Inner projections for two electrons on a 3-sphere

Two electrons on the surface of a 3-sphere in ℝ⁴ have H = −½(∇₁² + ∇₂²) + V, with V = 1/r along the chord r, for unit radius. For a radius of 1 bohr the energy is E hartree. E is the second level of symmetry ¹S, whose states are functions of r alone.

Bounds are rounded outwards (lower ones down, upper ones up). Gaps come from the printed numbers.

Write the state as f(r) times the free state with orbital momenta 0 and 0. On f, H = K + V, and means ⟨…⟩ have the weight r²(4 − r²)^(1/2) on [0, 2]. Here Krᵏ = ¼k(k + 4) rᵏ − k(k + 1) rᵏ⁻², so Kr = −2/r + (5/4)r and Kr² = −6 + 3r². Its levels are 0, 3, 8, 15, … ⟨Krᵏ⟩ = 0 and ⟨r⟩ = μ = (64/15)/π ≈ 1.358122 give ⟨r⁻¹⟩ = (5/8)μ, ⟨r²⟩ = 2, ⟨r³⟩ = (16/7)μ, ⟨r⁴⟩ = 5 and ⟨r⁵⟩ = (128/21)μ.

Schwarz's inequality gives V ≥ |g⟩⟨g|/⟨g²/V⟩ for any g. Choosing g = (K − ε)f makes this weaker repulsion solvable: it lifts as many of K's levels above ε as the quadratic form G = ⟨fg⟩ + ⟨g²/V⟩ has negative directions. Try f = 1 − (1/2)r², with Kf = 3 − (3/2)r² and 1/V = r:
⟨f²⟩ = ⟨1 − r² + (1/4)r⁴⟩ = 1 − 2 + 5/4 = 1/4
⟨rf²⟩ = ⟨r − r³ + (1/4)r⁵⟩ = μ − (16/7)μ + (32/21)μ = (5/21)μ.
So G ≈ 0.32336(ε − 3)² − 0.25000(ε − 3), negative from 3.000 to 3.773. Hence E ≥ 3.773.

At ε = 4.017, one of two levels must be lifted:
f = 1 + 0.846r − 1.04r²
g = −1.692/r + 2.223 − 2.340882r + 1.05768r²
⟨fg⟩ ≈ −0.513892
⟨g²/V⟩ ≈ 0.513687.
G ≈ −0.000205 < 0, so E ≥ 4.017. Bazley's projection on 2, 3, 4, 8 and 16 of K's eigenfunctions gives 3.864, 3.967, 3.998, 4.028 and 4.0355.

Building f from the first n of 1, r, r², …, with Rayleigh–Ritz in the same, encloses E. Gaps are relative to V's shift of this level, about 1.04.
n | lower | upper | gap | time
3 | 4.017 | 4.041 | 2.3% | 10 ms
4 | 4.037980 | 4.038078 | 0.0094% | 10 ms
6 | 4.038071492 | 4.038071521 | 2.8×10⁻⁶% | 20 ms
So 4.038071492 ≤ E ≤ 4.038071521.